Band bottom of a hexagonal array of quantum dots with space group P6/mmm

A particle in the infinite continuum has H = −∇²/(4π²) + V. The cell is spanned by two unit vectors 120° apart and a perpendicular one of length 0.8. With centres in fractional coordinates, V = −8 in balls of radius 0.17 centred at (1/3, 2/3, 1/2) and (2/3, 1/3, 1/2); and V = 0 elsewhere. Bound its least energy E₀.

Bounds are rounded outwards (lower ones down, upper ones up), and each term in a sum's upper bound is rounded up. Percentage widths come from the printed numbers.

The balls fill f = 2×(4π/3)×0.17³/(0.8×√3/2) ≈ 0.05941 of the cell. So ⟨V⟩ ≈ −0.4753, its variance is σ² ≈ 3.576, and −8 ≤ E₀ ≤ −0.47. Wave vectors are listed in the reciprocal basis, so exp(2πi G·r) is periodic for integers G = (h, j, l), and |G|² = (4/3)[h² + hj + j² + 1.171875l²]. The ground state is periodic, and every wave but the constant has kinetic energy t = |G|² ≥ 4/3. Temple's bound fails, since 4/3 − 8 doesn't exceed ⟨V⟩. Capping all those t at 4/3 lowers H to 4/3 + V minus 4/3 times the projector on the constant. So E is a lower bound if 4/3 + V − E is positive, with harmonic mean at least 4/3. At E = −6.77 that mean is 1/(0.05941/(4/3 − 1.23) + 0.94059/(4/3 + 6.77)) ≈ 1.447.

The Fourier coefficients are V(G) = V f F S, where F = 3(sin x − x cos x)/x³ at x = 2π|G| × radius, and S is the mean of exp(−2πi G·r) over the centres. Let w sum |V(G)|² over a set of equivalent G, so that by Parseval the w total σ². Off the constant, H ≥ t − 8, so by the Schur complement any E below −20/3 with Σ w/(t − 8 − E) ≤ ⟨V⟩ − E is a lower bound. Try E = −6.73, with F and w calculated from unrounded values:

G | count | t | x | F | S | w | w/(t − 1.27) ≤
(1, 0, 0) | 6 | 4/3 | 1.23 | 0.856 | −0.5 | 0.24821 | 3.920
(0, 0, 1) | 2 | 1.5625 | 1.34 | 0.833 | −1 | 0.3132 | 1.071
(1, 0, 1) | 12 | 139/48 | 1.82 | 0.706 | 0.5 | 0.3380 | 0.208
(1, 1, 0) | 6 | 4 | 2.14 | 0.612 | 1 | 0.5077 | 0.186
(2, 0, 0) | 6 | 16/3 | 2.47 | 0.510 | −0.5 | 0.0881 | 0.022
(1, 1, 1) | 12 | 5.5625 | 2.52 | 0.493 | −1 | 0.6600 | 0.154
(0, 0, 2) | 2 | 6.25 | 2.67 | 0.446 | 1 | 0.0900 | 0.019
(2, 0, 1) | 12 | 331/48 | 2.80 | 0.405 | 0.5 | 0.111 | 0.020

The remaining 1.22, or 34% of σ², has t ≥ 91/12 and adds at most 0.194. The total, 5.794, is under ⟨V⟩ − E ≥ 6.254, so E₀ ≥ −6.73, which beats −6.77.

In real space, cut out a ball of radius 0.288 around each dot, with a free (Neumann) wall, which can only lower the energy. These don't overlap, and H ≥ 0 between them. At E = −3.7 the radial solution sin(qr)/r has q ≈ 13.03, no node, and u′/u ≈ −15.67 at r = 0.17. The outer solution, with decay rate 12.09 and no slope at the wall, has the lower value −15.69 there. Joined, they make a positive u with Hu ≥ Eu, so E₀ ≥ −3.7, which is better than −6.73.

Now keep all waves below t = Λ, and write [g] for a function's matrix in them. Schur's bound subtracts ([V²] − [V]²)/(Λ − 8 − E) from [V]. Capping the kinetic energy at Λ replaces [V] by [1/(Λ + V − E)]⁻¹ − Λ + E, since a positive g is at least [1/g]⁻¹. Either way, E is a lower bound if t plus that matrix has no eigenvalue below E.

waves | Λ | Ritz (upper) | Schur | capped | width/(⟨V⟩ − E₀) | time
1 | 4/3 | −0.47 | −7.20 | −6.77 | 212% | 8 ms
21 | 4 | −1.68 | −6.97 | −4.98 | 111% | 13 ms
47 | 6.90 | −2.64 | −5.51 | −4.12 | 50% | 18 ms
149 | 14.1 | −3.34 | −3.85 | −3.67 | 11% | 73 ms
393 | 26.9 | −3.41 | −3.57 | −3.54 | 4.4% | 0.4 s
977 | 148/3 | −3.452 | −3.498 | −3.494 | 1.4% | 4.1 s

So −3.494 ≤ E₀ ≤ −3.452. The table's percentages take ⟨V⟩ − E₀ as 2.9767. From 149 waves on, the width falls about as Λ^−1.6. The Ritz state has kinetic energy 2.9, and 79% of its weight in the balls, which fill 5.9%.

Second-order perturbation theory has Σw/t ≈ 0.186 + 0.200 + 0.117 + 0.127 + 0.017 + 0.119 + 0.014 + 0.016, plus at most 0.161. Its energy, in [−1.44, −1.27], is provably too high.

At other strengths:

V scaled by | ⟨V⟩ | capped, one wave | E₀ from 393 waves
−1 | 0.48 | 0.06 | [0.164, 0.171]
0.25 | −0.12 | −0.86 | [−0.208, −0.203]
1 | −0.48 | −6.77 | [−3.54, −3.41]
4 | −1.90 | −30.75 | [−26.07, −25.48]